A ladder of bounds on the lowest ¹A₁, ³A₁ and ³B₂ levels of BeH₃⁵⁺ (centred triangle, R = 1.25 bohr)

Two electrons move in the continuum around fixed nuclei: Be, H(2) and H(3) form an equilateral triangle, at a distance R from H(1) at its centre, where R = 1.25. In atomic units Ĥ = h₁ + h₂ + 1/r₁₂, with h = −∇²/2 − 1/r_H(1) − 4/r_Be − 1/r_H(2) − 1/r_H(3). Energies omit the nuclear repulsion, 2·1/1.25 + 4/1.25 + 1/2.165 + 2·4/2.165 ≈ 8.957. The point group is C2v, with H(1) at (0, 0, −0.54), Be at (0, 0, 0.71), H(2) at (0, 1.08, −1.16) and H(3) at (0, −1.08, −1.16). In each of the sectors ¹A₁ (totally symmetric), ³A₁ and ³B₂ (transforming like y), the levels are E₀ ≤ E₁ ≤ …, with each multiplet counted once. Enclose E₀.

Bounds are rounded outwards (lower ones and ρ down, upper ones up). Percentage gaps come from the printed numbers.

The simplest bound unites the centres. With the hydrogen-like g_A = −∇²/2 − 7/r_A, h = (1/7)g_H(1) + (4/7)g_Be + (1/7)g_H(2) + (1/7)g_H(3), so dropping the repulsion and filling each g's shells gives at least −49 for singlets (1s²) and −30.625 for triplets (1s 2s). The states of h below −1.13 are counted by the eigenvalues above 1 of its Birman–Schwinger kernel. Expanding that in 2024 Sturmians, with a bound on the rest, shows that eigenvalue number 30 is at most 0.985, so there are only 29: 12×a₁ + 7×b₂ + 7×b₁ + 3×a₂. Gaussian orbitals |i⟩ approximate those, and 4×a₁ + 2×b₂ + 2×b₁ more allow for correlation. Bounds on their residuals prove h ≥ Σ eᵢ|i⟩⟨i| − 1.13(1 − P), where P projects on all 37. These are the main ones used below, with their radius about the centre of charge, their mean inverse distance from each kind of centre (which shows where they sit) and their e:

orbital | √⟨r²⟩ | ⟨1/r_H(1)⟩ | ⟨1/r_Be⟩ | ⟨1/r_H(2)⟩ | e
1a₁ | 0.820 | 0.81 | 3.99 | 0.47 | −9.736
2a₁ | 1.04 | 1.58 | 0.95 | 0.76 | −4.691
1b₂ | 1.36 | 0.78 | 0.95 | 0.61 | −3.715
3a₁ | 1.8 | 0.56 | 1.04 | 0.41 | −3.235
4a₁ | 1.7 | 0.82 | 0.80 | 0.79 | −2.979
2b₂ | 1.8 | 0.70 | 0.69 | 0.84 | −2.865
5a₁ | 2.1 | 0.80 | 0.59 | 0.56 | −2.387
3b₂ | 2.7 | 0.47 | 0.51 | 0.39 | −1.943
4b₂ | 2.5 | 0.49 | 0.51 | 0.52 | −1.688

¹A₁ has 16·17/2 (a₁⊗a₁) + 9·10/2 (b₂⊗b₂) + 9·10/2 (b₁⊗b₁) + 3·4/2 (a₂⊗a₂) = 232 configurations. ³A₁ has 16·15/2 (a₁⊗a₁) + 9·8/2 (b₂⊗b₂) + 9·8/2 (b₁⊗b₁) + 3·2/2 (a₂⊗a₂) = 195 configurations. ³B₂ has 16·9 (a₁⊗b₂) + 9·3 (b₁⊗a₂) = 171 configurations. Without repulsion a configuration has its bare energy, the sum of its e. A state with an electron outside P is only known to lie above −9.736 − 1.13 = −10.866, a ceiling on every bound from these orbitals. Bazley's projection restores part of the repulsion: by Cauchy–Schwarz, 1/r₁₂ is at least the operator that is (Q r₁₂ Q)⁻¹ on a set Q of configurations and 0 elsewhere, so that replacement lowers every level.

Alone in Q, a configuration is lifted by 1/⟨r₁₂⟩, which is less than its true ⟨1/r₁₂⟩, while the others stay at their bare energies. The lowest few are:

sector | configuration | bare | ⟨r₁₂⟩ | bare + 1/⟨r₁₂⟩ | ⟨1/r₁₂⟩
¹A₁ | (1a₁)² | −9.736 − 9.736 = −19.472 | 0.5491 | −17.65 | 2.49
¹A₁ | 1a₁ 2a₁ | −9.736 − 4.691 = −14.427 | 1.381 | −13.70 | 0.954
¹A₁ | 1a₁ 3a₁ | −9.736 − 3.235 = −12.971 | 1.376 | −12.24 | 1.02
¹A₁ | 1a₁ 4a₁ | −9.736 − 2.979 = −12.715 | 1.943 | −12.20 | 0.773
³A₁ | 1a₁ 2a₁ | −9.736 − 4.691 = −14.427 | 1.431 | −13.73 | 0.815
³A₁ | 1a₁ 3a₁ | −9.736 − 3.235 = −12.971 | 1.421 | −12.27 | 0.855
³A₁ | 1a₁ 4a₁ | −9.736 − 2.979 = −12.715 | 1.967 | −12.21 | 0.653
³A₁ | 1a₁ 5a₁ | −9.736 − 2.387 = −12.123 | 2.068 | −11.64 | 0.575
³B₂ | 1a₁ 1b₂ | −9.736 − 3.715 = −13.451 | 1.405 | −12.74 | 0.864
³B₂ | 1a₁ 2b₂ | −9.736 − 2.865 = −12.601 | 1.956 | −12.09 | 0.640
³B₂ | 1a₁ 3b₂ | −9.736 − 1.943 = −11.679 | 2.496 | −11.28 | 0.497
³B₂ | 1a₁ 4b₂ | −9.736 − 1.688 = −11.424 | 2.470 | −11.02 | 0.498

With Q made of all configurations of the lowest orbitals (48 s in all), each sector's first two levels are bounded as follows:

orbitals | size of Q in ¹A₁ | E₀ ≥ | E₁ ≥ | size of Q in ³A₁ | E₀ ≥ | E₁ ≥ | size of Q in ³B₂ | E₀ ≥ | E₁ ≥
1 | 1 | −17.651 | −14.427 | 0 | −14.427 | −12.971 | 0 | −13.451 | −12.601
2 | 3 | −17.628 | −13.685 | 1 | −13.729 | −12.971 | 0 | −13.451 | −12.601
3 | 4 | −17.627 | −13.683 | 1 | −13.729 | −12.971 | 2 | −12.740 | −12.601
4 | 5 | −17.625 | −13.682 | 1 | −13.729 | −12.971 | 2 | −12.740 | −12.601
6 | 12 | −17.577 | −13.640 | 6 | −13.695 | −12.253 | 4 | −12.736 | −12.601
9 | 21 | −17.573 | −13.638 | 12 | −13.692 | −12.250 | 10 | −12.725 | −12.024
13 | 34 | −17.571 | −13.636 | 21 | −13.692 | −12.248 | 21 | −12.711 | −12.024
29 | 140 | −17.553 | −13.626 | 111 | −13.685 | −12.225 | 105 | −12.705 | −11.999
33 | 190 | −17.466 | −13.600 | 157 | −13.669 | −12.198 | 141 | −12.699 | −11.980
37 | 232 | −17.351 | −13.585 | 195 | −13.662 | −12.186 | 171 | −12.685 | −11.968

For a normalized ψ of K symmetrized correlated Gaussians, λ = ⟨Ĥ⟩ is an upper bound and r = (Ĥ − λ)ψ is the residual. If λ < ρ ≤ E₁, then (Ĥ − E₀)(Ĥ − ρ) ≥ 0, which gives Temple's E₀ ≥ λ − ‖r‖²/(ρ − λ). Even with half its kinetic energy, h is certified to stay above −19.8. So with T the electrons' kinetic energy and any s > 0, Ĥ + c ≥ (T + s)/2 for c = 39.6 + s/2. Dividing the product by Ĥ + c discounts the residual's short wavelengths, and gives the weighted bound E₀ ≥ λ − μ(ρ + c)/(ρ − λ) for a certified μ ≥ 2⟨r|(T + s)⁻¹|r⟩. Both norms are rounded up far enough to cover the rounding of λ.

¹A₁ has ρ = −13.585, s = 10 and c = 44.6:

K | λ | ‖r‖² | μ | Temple's bound | weighted bound | seconds
2 | −16.788 | 119 | 0.716 | −54.0 | −23.722 | 0.1
4 | −17.051 | 75.0 | 0.181 | −38.7 | −18.671 | 0.3
8 | −17.120 | 39.7 | 0.0295 | −28.4 | −17.379 | 0.5
16 | −17.1327 | 18.4 | 0.00448 | −22.32 | −17.1719 | 1.1
32 | −17.13456 | 7.11 | 0.000491 | −19.14 | −17.13886 | 2.9
64 | −17.134745 | 2.17 | 3.91×10⁻⁵ | −17.747 | −17.135087 | 9.1
128 | −17.1347595 | 1.25 | 2.69×10⁻⁶ | −17.487 | −17.1347831 | 33

In the last row ρ − λ = 3.5497595, so the weighted bound subtracts 2.69×10⁻⁶·31.015/3.5497595 ≤ 0.0000236.

³A₁ has ρ = −12.186, s = 10 and c = 44.6:

K | λ | ‖r‖² | μ | Temple's bound | weighted bound | seconds
4 | −13.519 | 53.7 | 0.186 | −53.9 | −18.042 | 0.3
8 | −13.598 | 26.5 | 0.0630 | −32.4 | −15.045 | 0.7
16 | −13.636 | 20.8 | 0.0219 | −28.0 | −14.126 | 1.4
32 | −13.6457 | 9.10 | 0.00351 | −19.88 | −13.7237 | 3.3
64 | −13.64720 | 3.56 | 0.000386 | −16.09 | −13.65577 | 9.4
128 | −13.647362 | 1.32 | 3.19×10⁻⁵ | −14.551 | −13.648070 | 29
256 | −13.647373 | 0.869 | 5.97×10⁻⁶ | −14.243 | −13.647506 | 110

In the last row ρ − λ = 1.461373, so the weighted bound subtracts 5.97×10⁻⁶·32.414/1.461373 ≤ 0.000133.

³B₂ has ρ = −11.968, s = 10 and c = 44.6:

K | λ | ‖r‖² | μ | Temple's bound | weighted bound | seconds
4 | −12.528 | 52.4 | 0.184 | −106.1 | −23.250 | 0.4
8 | −12.629 | 31.5 | 0.0625 | −60.3 | −15.715 | 1.0
16 | −12.660 | 18.9 | 0.0169 | −40.0 | −13.457 | 2.0
32 | −12.668 | 7.31 | 0.00243 | −23.2 | −12.782 | 4.1
64 | −12.6692 | 3.91 | 0.000262 | −18.25 | −12.6814 | 9.8
128 | −12.66934 | 1.47 | 4.15×10⁻⁵ | −14.77 | −12.67128 | 30
256 | −12.669354 | 1.02 | 9.35×10⁻⁶ | −14.13 | −12.669790 | 100

In the last row ρ − λ = 0.701354, so the weighted bound subtracts 9.35×10⁻⁶·32.632/0.701354 ≤ 0.000436.

Here are the lower bounds together. In brackets is each one's gap to the best upper bound, relative to the ionization energy (the ion's ground energy, from a separate trial function, less this level's upper bound: −9.734 + 17.134 = 7.400 for ¹A₁, −9.734 + 13.647 = 3.913 for ³A₁, −9.734 + 12.669 = 2.935 for ³B₂).

method | ¹A₁ | ³A₁ | ³B₂
united centres | −49 (431%) | −30.625 (434%) | −30.625 (612%)
bare | −19.472 (32%) | −14.427 (20%) | −13.451 (27%)
Bazley, one configuration | −17.651 (7.0%) | −13.729 (2.1%) | −12.740 (2.4%)
Bazley, 37 orbitals | −17.351 (2.9%) | −13.662 (0.37%) | −12.685 (0.53%)
Temple | −17.487 (4.8%) | −14.243 (15%) | −14.13 (50%)
weighted | −17.1347831 (0.00032%) | −13.647506 (0.0034%) | −12.669790 (0.015%)
E₀ ∈ | [−17.1347831, −17.1347595] | [−13.647506, −13.647373] | [−12.669790, −12.669354]

³A₁ − ¹A₁ is in [3.4872535, 3.4874101], and the first row whose bound on ³A₁ proves that order is "bare". ³B₂ − ¹A₁ is in [4.4649695, 4.4654291], and the first row whose bound on ³B₂ proves that order is "bare". Adding at least 8.956 for the centres puts ¹A₁ above −8.179, at least 5.418 above separated ground-state Be²⁺ + H⁺ + H⁺ + H⁺ (at most −(4 − 5/16)² ≤ −13.597, by a screened 1s² trial function). Adding at least 8.956 for the centres puts ³A₁ above −4.692, at least 3.808 above separated ground-state Be³⁺ + H + H⁺ + H⁺ (−8 − 1/2 = −8.5). The lowest triplet is ³A₁, as the same methods give ³B₂ ≥ −12.669790, ³B₁ ≥ −12.472 and ³A₂ ≥ −11.401. The last trial functions have these means, which are not bounds (Σ runs over the electrons, and equivalent centres are averaged):

state | kinetic energy | r₁₂ | 1/r₁₂ | Σ1/r_H(1) | Σ1/r_Be | Σ1/r_H(2)
¹A₁ | 13.562 | 0.624 | 2.176 | 1.647 | 7.339 | 0.936
³A₁ | 9.760 | 1.57 | 0.735 | 2.334 | 4.816 | 1.271
³B₂ | 9.450 | 1.72 | 0.694 | 1.594 | 4.705 | 1.199